Energy bounds for the spin-1 Heisenberg chain with silver-mean bonds

An infinite chain has spins Sₙ of length 1 (ħ = 1). A bond of type A adds −Sₙ·Sₙ₊₁ to H, and one of type B adds Sₙ·Sₙ₊₁. The letters are those of the infinite word that A → AAB, B → A generates. Bound the ground-state energy per site, e.

Bounds are rounded outwards (lower ones down, upper ones up). Gaps come from the printed bounds.

The word begins AABAABAAABAABAAABAABAABA. The letter counts transform by [[2, 1], [1, 0]], with leading eigenvalue 1 + √2, so A and B have frequencies √2/2 and (2 − √2)/2. Counting longer words in the substituted ones gives theirs likewise. Share each term equally among the windows of three spins that hold it. H is the sum of the windows' operators, so e is at least the mean of their lowest levels.

bonds | frequency | operator | lowest level
AA | −1 + √2 | −0.5 S₁·S₂ − 0.5 S₂·S₃ | −1
AB | (2 − √2)/2 | −0.5 S₁·S₂ + 0.5 S₂·S₃ | −√7/2 ≈ −1.3229
BA | (2 − √2)/2 | 0.5 S₁·S₂ − 0.5 S₂·S₃ | −√7/2 ≈ −1.3229

So e ≥ −1.1892.

On four spins equal shares give −1.1747. Shares may depend on the word, if they still add up along the chain. These optimized and rounded ones do better:

bonds | frequency | operator | lowest level
AAA | (−4 + 3√2)/2 | −0.25 S₁·S₂ − 0.5 S₂·S₃ − 0.25 S₃·S₄ | −1
AAB | (2 − √2)/2 | −0.25 S₁·S₂ − 0.75 S₂·S₃ + 0.5 S₃·S₄ | −1.7829
ABA | (2 − √2)/2 | 0 | 0
BAA | (2 − √2)/2 | 0.5 S₁·S₂ − 0.75 S₂·S₃ − 0.25 S₃·S₄ | −1.7829

So e ≥ −1.1658.

On five spins equal shares give −1.1638. These optimized and rounded ones do better:

bonds | frequency | operator | lowest level
AAAB | (−4 + 3√2)/2 | −0.4 S₂·S₃ − 0.5 S₃·S₄ + 0.2 S₄·S₅ | −1.1971
AABA | (2 − √2)/2 | −0.1 S₁·S₂ − 0.3 S₂·S₃ + 0.3 S₃·S₄ − 0.2 S₄·S₅ | −1.0606
ABAA | (2 − √2)/2 | −0.2 S₁·S₂ + 0.3 S₂·S₃ − 0.3 S₃·S₄ − 0.1 S₄·S₅ | −1.0606
BAAA | (−4 + 3√2)/2 | 0.2 S₁·S₂ − 0.5 S₂·S₃ − 0.4 S₃·S₄ | −1.1971
BAAB | 3 − 2√2 | 0.2 S₁·S₂ − 0.4 S₂·S₃ − 0.4 S₃·S₄ + 0.2 S₄·S₅ | −1.4135

So e ≥ −1.1543.

From above, cut the chain into blocks in symmetrized ground states, so that cut bonds average to zero. For example, open blocks have ground energies −1.000 for A, −2.000 for B, −3.000 for AAA, −3.602 for AAB and −3.585 for ABA. Optimized cuts give e ≤ −0.707 for blocks of up to 2 spins, −0.915 for 4, −0.990 for 6, −1.023 for 8 and −1.049 for 10. With up to six, the main blocks are BAABA (26% of the spins), ABAAB (25%) and BAAAB (18%). After 8 substitutions A and B become blocks of 1393 and 577 spins that tile the chain with the frequencies of A and B. On them, matrix-product states of bond dimension 16 have energies of at most −1571.17 and −649.68, so the mean energy over the mean length gives e ≤ −1.127.

In the optimized lower bounds below, each window may pass to the next any operator on their common spins, which can beat the shares printed above. A gap is the distance to −1.127, as a fraction of |e| ≈ 1.127.

spins | words | equal shares | gap | optimized | gap | time
3 | 3 | −1.1892 | 5.5% | −1.1892 | 5.5% | 0.1 s
4 | 4 | −1.1747 | 4.2% | −1.165 | 3.4% | 0.4 s
5 | 5 | −1.1638 | 3.3% | −1.154 | 2.4% | 0.8 s
6 | 6 | −1.163 | 3.2% | −1.152 | 2.2% | 4 s

Hence −1.152 ≤ e ≤ −1.127. The lower bound comes from the optimized windows of six spins in this table, by a separate certificate that is not printed.